Lower bounds from spin-reflection positivity for a C₁₁H₁₁ radical with one square in the Pariser–Parr–Pople model

The molecule is C₁₁H₁₁, with the SMILES [CH2]C1=C(C=CC=CC=C)C=C1. Its 11 carbons, numbered in that order, have one π orbital each, and the 11 bonds are 1–2–…–9, 10–11, 2–11 and 3–10. The Hamiltonian is H = −t Σ hᵢⱼ + U Σ nᵢ↑nᵢ↓ + Σ Vᵢⱼ(nᵢ − 1)(nⱼ − 1), where hᵢⱼ = Σσ (c†ᵢσ cⱼσ + h.c.) hops along a bond. Here t = 2.4 eV and U = 8 eV. The geometry is idealized as flat, with bonds of 1.4 Å, regular rings, radial bonds from the rings and 120° angles in the chains; 2–3–4–5, 3–4–5–6, 4–5–6–7, 5–6–7–8 and 6–7–8–9 are trans. The last sum has each pair of atoms once. At r Å apart, Vᵢⱼ is the screened form U/(2√(1 + 0.6117r²)) rounded to 0.01 eV, which at the shortest distances gives 2.70 eV at 1.40 Å, 2.17 eV at 1.98 Å and 1.87 eV at 2.42 Å.

E(M) is the lowest energy of this finite lattice model with 11 π electrons and Sᶻ = M, that is, with total spin at least M. We certify these energies and the spin gap.

Bounds are rounded outwards (lower ones down, upper ones up), unless marked ≈. Differences and percentages come from the printed numbers, and errors marked < are rounded up.

Atoms 1, 3, 5, 7, 9 and 11 form one sublattice, against five in the other, and we start from half the difference, M = 1/2. Exchange particles and holes for the down spins, with a sign on one sublattice. A state becomes a 462×462 matrix W, indexed by the occupations a of six up electrons and b of six down holes. H acts as L(W) = TW + WT + D∘W, where T is the spinless hopping, ∘ multiplies entries, and D(a, b) = ½Σᵢⱼ Vᵢⱼ(aᵢ − bᵢ)(aⱼ − bⱼ) with Vᵢᵢ = 8 eV. Moving one electron from atom 1 to 2 costs D = 8 − 2.7 = 5.3 eV. The matrix V has no eigenvalue below 4.61 eV, so the cross term −a·Vb is minus a Gram matrix.

Replacing a Hermitian W by |W| can't raise that term and changes no other, so some lowest state has W₀ ⪰ 0 (Lieb). If W ≻ 0 and L(W) ⪰ eW, then E(1/2) tr(W₀W) = tr(W₀L(W)) ≥ e tr(W₀W). This matrix form of Barta's bound needs only 462×462 factorizations for 213,444 amplitudes. The Hückel levels are ±5.495, ±4.298, ±3.117, ±1.757, ±1.377 and 0 eV. W = 1 has L(W) = 2T, so the lowest six give e ≈ 2×(−16.044) = −32.088 eV. The best determinant found gives −18.17945 eV and a converged Lanczos vector −20.14942 eV. Errors below are measured from the latter, as shares of the correlation energy between the two, 1.96997 eV.

The matrix exp(−βT) is a projected spin-density-wave state, and multiplying its entries by exp(−gD), a Jastrow factor, keeps it positive (β and g are in 1/eV). With tr W² = 1 and δ = 10⁻⁷ added to the diagonal, the largest e and the Rayleigh quotient bracket E(1/2) (a dash is below −100):

β | g = 0 | g = 0.02 | g = 0.05 | g = 0.07 | g = 0.1
0.2 | [−22.8, −16.5] | [−23.2, −15.8] | [−24.0, −14.7] | [−24.5, −13.9] | [−25.3, −12.5]
0.4 | [–, −18.5] | [−55, −18.9] | [−21.5, −18.8] | [−21.7, −18.5] | [−22.5, −17.6]
0.5 | [–, −18.4] | [−84, −19.0] | [−25.5, −19.39] | [−21.13, −19.28] | [−21.9, −18.6]
1 | [–, −17.6] | [–, −18.5] | [−52, −19.52] | [−37, −19.81] | [−29.1, −19.77]
2 | [–, −17.1] | [–, −18.1] | [−85, −19.21] | [−65, −19.59] | [−49, −19.70]
5 | [–, −17.0] | [–, −18.0] | [–, −19.1] | [–, −19.51] | [–, −19.63]

The best lower bound here, at β = 0.5 and g = 0.07, errs by 50%, and the best upper bound, at β = 1 and g = 0.07, by 17%. The latter state's own lower bound is worse than that of W = 1. Lanczos vectors grown from W = 1 needn't be positive, so δ is tuned for their lower bounds.

steps | least eigenvalue of W | δ | E(1/2) ≥ | error | E(1/2) ≤ | error
4 | −0.03 | 0.1 | −25.13 | 253% | −16.603 | 180%
8 | −0.01 | 0.1 | −22.45 | 117% | −19.644 | 26%
12 | −0.01 | 0.3 | −25.98 | 296% | −20.072 | 3.9%
16 | −0.004 | 0.1 | −26.02 | 298% | −20.1433 | 0.31%
24 | −5×10⁻⁵ | 3×10⁻⁴ | −21.18 | 52% | −20.14938 | 0.0020%
32 | −10⁻⁵ | 10⁻⁴ | −20.60 | 23% | −20.14942 | <0.0006%

After 99 Lanczos steps, W's eigenvalues begin 0.849, 0.256, 0.233, 0.189 and 0.152, and five of the 462 are below 10⁻⁷. With δ = 10⁻⁹ it proves −20.14944 ≤ E(1/2) ≤ −20.14942 eV, in 3.9 s. Other sectors go the same way.

M | size of W | free electrons | E(M) ≥ | E(M) ≤ | E(M) − E(M − 1)
1/2 | 462 | −32.088 | −20.1495 | −20.1494 | –
3/2 | 330 | −29.334 | −18.3925 | −18.3924 | [1.7569, 1.7571]
5/2 | 165 | −25.820 | −16.2257 | −16.2256 | [2.1667, 2.1669]
7/2 | 55 | −19.586 | −12.2622 | −12.2621 | [3.9634, 3.9636]
9/2 | 11 | −10.990 | −7.0800 | −7.0799 | [5.1821, 5.1823]
11/2 | 1 | 0.000 | 0.0000 | 0.0000 | [7.0799, 7.0800]

So the ground state is a doublet, and the lowest state of higher spin is 1.7569 to 1.7571 eV above it, against 2.754 eV for free electrons.